Local energies for the five-state quantum Potts model on an open chain of four sites

The bonds ⟨ij⟩ are 1–2, 2–3, 3–4. Each site has one of five colours. A bond with equal colours has energy J, and each change of one site's colour has amplitude −h. Enclose the lowest eigenvalue E₀ for
  (a) J = −1; h = 1
  (b) J = −4 on 2–3 and 2 elsewhere; h = 1

Bounds are rounded outwards (lower ones down, upper ones up). Percentages come from the rounded numbers as printed.

(a) No off-diagonal element is positive, so by Perron–Frobenius some ground state is nonnegative and has every symmetry. Up to the site permutation (1 4)(2 3), and renaming the colours, the amplitudes (with their weights) are ψ₁ on AAAA (5), ψ₂ on AAAB (40), ψ₃ on AABA (40), ψ₄ on AABB (20), ψ₅ on AABC (120), ψ₆ on ABAB (20), ψ₇ on ABAC (120), ψ₈ on ABBA (20), ψ₉ on ABBC (60), ψ₁₀ on ABCA (60), ψ₁₁ on ABCD (120). The weight w counts the configurations that share an amplitude. H is symmetric for the squared norm Σ wψ², and ⟨H⟩ = Σ wψ(Hψ)/Σ wψ². On the amplitudes, H acts as
  (Hψ)₁ = −3ψ₁ − 8ψ₂ − 8ψ₃
  (Hψ)₂ = −ψ₁ − 5ψ₂ − ψ₄ − 3ψ₅ − ψ₆ − 3ψ₇ − ψ₈ − 3ψ₉
  (Hψ)₃ = −ψ₁ − 4ψ₃ − ψ₄ − 3ψ₅ − ψ₆ − 3ψ₇ − ψ₈ − 3ψ₁₀
  (Hψ)₄ = −2ψ₂ − 2ψ₃ − 2ψ₄ − 12ψ₅
  (Hψ)₅ = −ψ₂ − ψ₃ − 2ψ₄ − 5ψ₅ − 2ψ₇ − ψ₉ − ψ₁₀ − 4ψ₁₁
  (Hψ)₆ = −2ψ₂ − 2ψ₃ − 12ψ₇
  (Hψ)₇ = −ψ₂ − ψ₃ − 2ψ₅ − 2ψ₆ − 4ψ₇ − ψ₉ − ψ₁₀ − 4ψ₁₁
  (Hψ)₈ = −2ψ₂ − 2ψ₃ − ψ₈ − 6ψ₉ − 6ψ₁₀
  (Hψ)₉ = −2ψ₂ − 2ψ₅ − 2ψ₇ − 2ψ₈ − 5ψ₉ − 4ψ₁₁
  (Hψ)₁₀ = −2ψ₃ − 2ψ₅ − 2ψ₇ − 2ψ₈ − 4ψ₁₀ − 4ψ₁₁
  (Hψ)₁₁ = −4ψ₅ − 4ψ₇ − 2ψ₉ − 2ψ₁₀ − 4ψ₁₁
The row sums are −19, −18, −17, −18, −17, −16, −16, −17, −17, −16, −16, so E₀ ≥ −19 (Gershgorin).

For any positive ψ, the lowest level is a weighted average of the entry-by-entry ratios Hψ/ψ, as the overlap of ψ with that nonnegative ground state shows. So the least ratio is a lower bound (Barta), while ⟨H⟩ is an upper bound. ψ = (6, 5, 5, 6, 5, 4, 4, 5, 5, 4, 4) gives Hψ = (−98, −88, −80, −92, −80, −68, −69, −79, −79, −70, −70), with ratios of about −16.33, −17.6, −16, −15.33, −16, −17, −17.25, −15.8, −15.8, −17.5, −17.5. The least gives E₀ ≥ −88/5 = −17.6, and ⟨H⟩ = (−2940 − 17600 − 16000 − 11040 − 48000 − 5440 − 33120 − 7900 − 23700 − 16800 − 33600)/(180 + 1000 + 1000 + 720 + 3000 + 320 + 1920 + 500 + 1500 + 960 + 1920) ≤ −16.6006.

ψ = (12, 10, 9, 10, 9, 8, 8, 9, 9, 8, 8) gives Hψ = (−188, −167, −150, −166, −149, −134, −134, −149, −149, −134, −134), with ratios of about −15.67, −16.7, −16.67, −16.6, −16.56, −16.75, −16.75, −16.56, −16.56, −16.75, −16.75. The least gives E₀ ≥ −67/4 = −16.75, and ⟨H⟩ = (−11280 − 66800 − 54000 − 33200 − 160920 − 21440 − 128640 − 26820 − 80460 − 64320 − 128640)/(720 + 4000 + 3240 + 2000 + 9720 + 1280 + 7680 + 1620 + 4860 + 3840 + 7680) ≤ −16.6492.

Hence −16.75 ≤ E₀ ≤ −16.6492, a gap of 0.74% of the trial energy's depth below the best unsymmetrized configuration (at −3). Numerically (uncertified) E₀ ≈ −16.6510, so the lower bound has 98% of the slack.

(b) Now
  (Hψ)₁ = −8ψ₂ − 8ψ₃
  (Hψ)₂ = −ψ₁ − 5ψ₂ − ψ₄ − 3ψ₅ − ψ₆ − 3ψ₇ − ψ₈ − 3ψ₉
  (Hψ)₃ = −ψ₁ − ψ₃ − ψ₄ − 3ψ₅ − ψ₆ − 3ψ₇ − ψ₈ − 3ψ₁₀
  (Hψ)₄ = −2ψ₂ − 2ψ₃ + 4ψ₄ − 12ψ₅
  (Hψ)₅ = −ψ₂ − ψ₃ − 2ψ₄ − 2ψ₅ − 2ψ₇ − ψ₉ − ψ₁₀ − 4ψ₁₁
  (Hψ)₆ = −2ψ₂ − 2ψ₃ − 12ψ₇
  (Hψ)₇ = −ψ₂ − ψ₃ − 2ψ₅ − 2ψ₆ − 4ψ₇ − ψ₉ − ψ₁₀ − 4ψ₁₁
  (Hψ)₈ = −2ψ₂ − 2ψ₃ − 4ψ₈ − 6ψ₉ − 6ψ₁₀
  (Hψ)₉ = −2ψ₂ − 2ψ₅ − 2ψ₇ − 2ψ₈ − 8ψ₉ − 4ψ₁₁
  (Hψ)₁₀ = −2ψ₃ − 2ψ₅ − 2ψ₇ − 2ψ₈ − 4ψ₁₀ − 4ψ₁₁
  (Hψ)₁₁ = −4ψ₅ − 4ψ₇ − 2ψ₉ − 2ψ₁₀ − 4ψ₁₁
The row sums are −16, −18, −14, −12, −14, −16, −16, −20, −20, −16, −16, so E₀ ≥ −20.

ψ = (5, 5, 4, 4, 4, 4, 4, 6, 6, 4, 4) gives Hψ = (−72, −86, −59, −50, −59, −66, −67, −102, −102, −68, −68), with ratios −14.4, −17.2, −14.75, −12.5, −14.75, −16.5, −16.75, −17, −17, −17, −17. The least gives E₀ ≥ −86/5 = −17.2, and ⟨H⟩ = (−1800 − 17200 − 9440 − 4000 − 28320 − 5280 − 32160 − 12240 − 36720 − 16320 − 32640)/(125 + 1000 + 640 + 320 + 1920 + 320 + 1920 + 720 + 2160 + 960 + 1920) ≤ −16.3365.

ψ = (8, 9, 6, 5, 6, 7, 7, 11, 11, 7, 7) gives Hψ = (−120, −148, −97, −82, −97, −114, −115, −182, −182, −116, −116), with ratios of about −15, −16.44, −16.17, −16.4, −16.17, −16.29, −16.43, −16.55, −16.55, −16.57, −16.57. The least gives E₀ ≥ −116/7 ≥ −16.5715, and ⟨H⟩ = (−4800 − 53280 − 23280 − 8200 − 69840 − 15960 − 96600 − 40040 − 120120 − 48720 − 97440)/(320 + 3240 + 1440 + 500 + 4320 + 980 + 5880 + 2420 + 7260 + 2940 + 5880) ≤ −16.4377.

Hence −16.5715 ≤ E₀ ≤ −16.4377, a gap of 1.1% of the trial energy's depth below the best unsymmetrized configuration (at −4). Numerically E₀ ≈ −16.4409, so the lower bound has 98% of the slack.